The dipole moment μ_z of triplet H₂CMg from density matrices under an energy cap

H₂CMg is planar (yz), with C–Mg in that order along the twofold axis z. It has C–H = 1.10 Å, C–Mg = 2.09 Å and ∠HCMg = 125°. Ĥ is the Coulomb Hamiltonian of 8 electrons (12 more are frozen) in 8 orbitals: 5a₁² 2b₂² 6a₁² 7a₁¹ 2b₁¹ of Hartree–Fock (ROHF) in cc-pVDZ, and the lowest 3 of the 5 virtual combinations closest to the ANO-RCC-MB space. Its rounded integrals define a finite-basis problem, not the continuum one. Energies are in mEh, with totals counted from E(ROHF) = −238.566 Eh. The spin-averaged Fock levels are 5a₁ −825 (57% on C), 2b₂ −512 (54% on C), 6a₁ −400 (68% on C), 7a₁ −106 (95% on Mg), 2b₁ −85 (91% on C), 3b₂ 85 (99% on Mg), 3b₁ 123 (91% on Mg) and 8a₁ 273 (71% on Mg). Percentages are uncertified weights of orbitals on sets of like atoms and, below, of vectors in excitations i → a of the ROHF determinant (only the largest are listed).

ψ is the lowest of 592 ³B₁ states (in C₂v), and A is the dipole moment μ_z, Σqz over all charges q, about the centre of nuclear charge (in D). Operators are projected on these states. Enclose ⟨A⟩ in ψ by semidefinite programs over the 352 elements of the spin-averaged one- and two-electron density matrices, given the electron number N, the spin S and an upper bound U on the energy. Only the mean of S² is imposed, which is weaker than working in the state of largest S_z. Bounds are rounded outwards. Widths are taken from the printed bounds; other table entries, intermediate steps and diagnostics use unrounded values.

The one-electron matrix of A has the rounded eigenvalues −9.88, −4.55, −4.41, −0.49, 3.86, 5.7, 7.28, 8.54, and the frozen electrons add −31.75. Filling the unrounded ones from either end with 5 up spins and 3 down spins gives A₋ = −66.1 ≤ A ≤ A₊ = 14.7. Shell by shell, ROHF gives −31.746 (frozen electrons) + 2×6.902 (5a₁) + 2×7.204 (2b₂) + 2×3.765 (6a₁) − 8.196 (7a₁) + 5.268 (2b₁) ≈ 1.07. Every state has ⟨O†O⟩ ≥ 0 for O ~ aa (D), a†a† (Q) and a†a (G), and ⟨O†O + OO†⟩ ≥ 0 for aaa (T1) and a†aa (T2). For O ~ a†a that keep its spin and spatial symmetry, the eigenstate ψ also obeys 8 Brillouin equations ⟨[Ĥ, O]⟩ = 0 (B) and, being the lowest, stability, ⟨[O†, [Ĥ, O]]⟩ ≥ 0 (St). So ⟨A⟩ lies between the extremes of A over all density matrices that pass these tests and have ⟨Ĥ⟩ ≤ U; no gap is needed. With U = −16.60, from full CI, verified dual solutions give these intervals, whose widths are in units of 0.493, the distance from ROHF's 1.070 to the uncertified true 0.577:
conditions | largest block | seconds | energy ≥ | ⟨A⟩ | width
D and occupations ≤ 2 | 16 | 0.38 | −1666 | [−40.4, 19.1] | 120
DQ | 16 | 0.50 | −287 | [−27.6, 7.6] | 71
DQG | 24 | 1.2 | −23.0 | [−1.4, 2.0] | 6.9
DQG + B | 24 | 1.3 | −23.0 | [−0.6, 0.9] | 3.0
DQG + T1 + T2 | 160 | 29 | −17.7 | [−0.2, 1.2] | 2.8
DQG + T1 + T2 + B | 160 | 27 | −17.7 | [0.25, 0.75] | 1.0

B removes 56% of the DQG width. It cannot raise the energy bound, since the relaxed set is closed under orbital rotations. T1 and T2 take the distance from that bound to U from 6.4 to 1.1, for which a square-root law predicts a width of 3.4×√(1.1/6.4) ≈ 1.4; it is 1.4. Keeping occupations between 0 and 2, DQG + B gives [−2.5, 2.9] without D, [−2.4, 1.7] without Q and [−27.5, 4.2] without G.

On states of this N and S, with the squares O†O sorted by O's spin, the DQG certificates read, with rounded multipliers, A + 1.4 ⪰ 0.145(U − Ĥ) + squares, whose mean in ψ includes 65% from singlet G, 12% from triplet G and 9.2% from singlet D; and 2.0 − A ⪰ 0.126(U − Ĥ) + squares, whose mean in ψ includes 57% from singlet G, 13% from triplet G and 11% from singlet D. DQG's extreme one-electron density matrices (uncertified) differ most in:
element | of A | at the minimum | in ψ | at the maximum
6a₁–7a₁ | 2.31 | −0.169 | −0.071 | −0.021
7a₁–8a₁ | 3.73 | 0.005 | 0.038 | 0.130
2b₁–3b₁ | 2.05 | −0.091 | −0.030 | −0.003
6a₁ | 3.77 | 1.898 | 1.964 | 1.967
The minimum has |⟨[Ĥ, O]⟩| = 53 for the rotation of 6a₁ into 7a₁, and a violated doublet T2 condition, led by a†(7a₁) a(2b₁) a(6a₁). The maximum has |⟨[Ĥ, O]⟩| = 70 for the rotation of 7a₁ into 8a₁, and a violated doublet T2 condition, led by a†(7a₁) a(7a₁) a(6a₁).

Looser caps give these intervals, beside the extremes over genuine states under the same cap:
cap U | all ³B₁ states (uncertified) | DQG | DQG + B | DQG + B + St
none | – | [−66.1, 14.7] | [−65.7, 9.8] | [−38.2, 6.1]
0 (ROHF) | [−2.2, 3.1] | [−3.2, 3.5] | [−1.6, 1.4] | [−1.6, 1.4]
−16.0 (CISD) | [0.08, 1.06] | [−1.5, 2.1] | [−0.6, 1.0] | [−0.6, 1.0]
−16.60 (full CI) | [0.540, 0.614] | [−1.4, 2.0] | [−0.6, 0.9] | [−0.6, 0.9]

Under the ROHF cap, DQG + B gives a narrower interval than perfect knowledge of which density matrices belong to states would. With no cap, B and St leave 55% of DQG's interval, and B alone 93%. The ROHF value, 1.0703, is first excluded by DQG + B, and DQG + T1 + T2 + B proves that correlation in this space lowers ⟨A⟩ by 0.32 to 0.83 D. ⟨A⟩ is positive, as DQG + T1 + T2 + B is the first to prove.